A particle in a polyiamond of 14 triangles

·· ·· ·· ·· ·· ▲A ··
▲B ▼C ▲D ▼E ▲F ▼G ▲H
▼I ▲J ·· ▲K ▼L ▲M ··
·· ▼N ·· ·· ·· ·· ··

These equilateral triangles of side 1 are joined along their common edges. Bound the lowest eigenvalue λ₁ of the continuum −∇² with hard walls. How much must be known about the higher levels?

Bounds are rounded outwards (lower ones down, upper ones up), and the tabulated levels μ are rounded down and Ritz values up. Gaps come from the printed bounds.

The area is 7√3/2, so Faber–Krahn gives λ₁ ≥ 2.997. Along the three lattice directions, chord lengths ℓ are at most (4, 3, 2) in F and G; (4, 2, 2) in B; (3, 2, 2) in L. Each chord costs at least π²/ℓ², |∇ψ|² is 2/3 of the three squared derivatives' sum, and no triangle, listed or not, has a smaller Σ1/ℓ² than the first, so λ₁ ≥ (2π²/3)(1/16 + 1/9 + 1/4) ≥ 2.787.

Crouzeix–Raviart functions are linear on each triangle and match only at edge midpoints. Their lowest level μ obeys μu = 16u − 4s, where s sums u over the other edges of an edge's two triangles. By Collatz–Wielandt, the largest s/u for any positive u on the 13 inner edges bounds μ from below:

edge | u | s | s/u ≤
AG | 17 | 32 + 17 = 49 | 2.883
BC | 3 | 2 + 5 = 7 | 2.334
BI | 2 | 3 + 2 = 5 | 2.500
CD | 5 | 3 + 11 = 14 | 2.800
DE | 11 | 5 + 26 = 31 | 2.819
EF | 26 | 11 + 32 + 32 = 75 | 2.885
FG | 32 | 17 + 26 + 32 + 17 = 92 | 2.875
FL | 32 | 26 + 32 + 17 + 17 = 92 | 2.875
GH | 17 | 17 + 32 = 49 | 2.883
IJ | 2 | 2 + 1 = 3 | 1.500
JN | 1 | 2 | 2.000
KL | 17 | 32 + 17 = 49 | 2.883
LM | 17 | 32 + 17 = 49 | 2.883

So μ ≥ 16 − 4×75/26 = 58/13, from EF. Liu's bound 1/λ₁ ≤ 1/μ + (0.1893h)² allows for what such functions miss on triangles of side h. With h = 1 it gives λ₁ ≥ 3.846. From above, take a continuous piecewise linear ψ with these values on the lattice with h = 1/2, where dots lie on the wall:

                         ·
                       ·   ·
     ·   ·   ·   ·   ·   8   ·
   ·   1   2   5  12  15   8   ·
 ·   0   ·   ·   ·  15   ·   ·   ·
   ·   0   ·   ·   8   8   ·
     ·   0   ·   ·   ·   ·   ·
       ·   ·
         ·

With Σψ² = 880 and Σψψ′ = 1265 over neighbouring pairs, λ₁ ≤ 32(2640 − 1265)/(2640 + 1265) ≤ 11.27. On finer meshes, the same two methods give:

h | edges | μ | lower | upper | gap/upper | time
1/2 | 68 | 6.559 | 6.19 | 11.27 | 45% | 10 ms
1/4 | 304 | 7.4896 | 7.366 | 9.061 | 19% | 20 ms
1/8 | 1280 | 7.872 | 7.837 | 8.464 | 7.4% | 40 ms
1/16 | 5248 | 8.0285 | 8.019 | 8.264 | 3.0% | 0.3 s (also bounding λ₂ to λ₅)

The finest mesh also proves λ₂ ≥ ρ = 12.4. For a normalized trial state u of energy Λ < ρ and a field σ with div σ = −Λu, let η² = ∫|σ − ∇u|². Lehmann–Goerisch gives 1/λ₁ ≤ 1/Λ + ρη²/(Λ²(ρ − Λ)).

degree | triangles | η² | lower | upper Λ | gap/upper | time
2 | 56 | 0.443 | 7.25 | 8.45 | 14% | 10 ms
4 | 56 | 0.11 | 7.89 | 8.21 | 3.9% | 20 ms
2 | 144, graded | 0.080 | 7.98 | 8.22 | 2.9% | 30 ms
4 | 232, graded | 0.00055 | 8.1385 | 8.1402 | 0.021% | 50 ms

Keep degree 4 without grading, whose lowest Ritz values are 8.209, 12.68, 14.10 and 15.95. With n states, ρ must bound level n + 1 and exceed the n-th of these.

n | source of ρ | ρ | λ₁ ≥ | gap/8.209
1 | two equal discs (Krahn–Szegő) | 5.99 | no bound | –
1 | h = 1/2 | 9.76 | 7.55 | 8.0%
1 | h = 1/4 | 11.5 | 7.83 | 4.6%
1 | h = 1/16 | 12.4 | 7.89 | 3.9%
2 | h = 1/16 | 14.0 | 7.94 | 3.3%
4 | h = 1/16 | 18.4 | 8.01 | 2.4%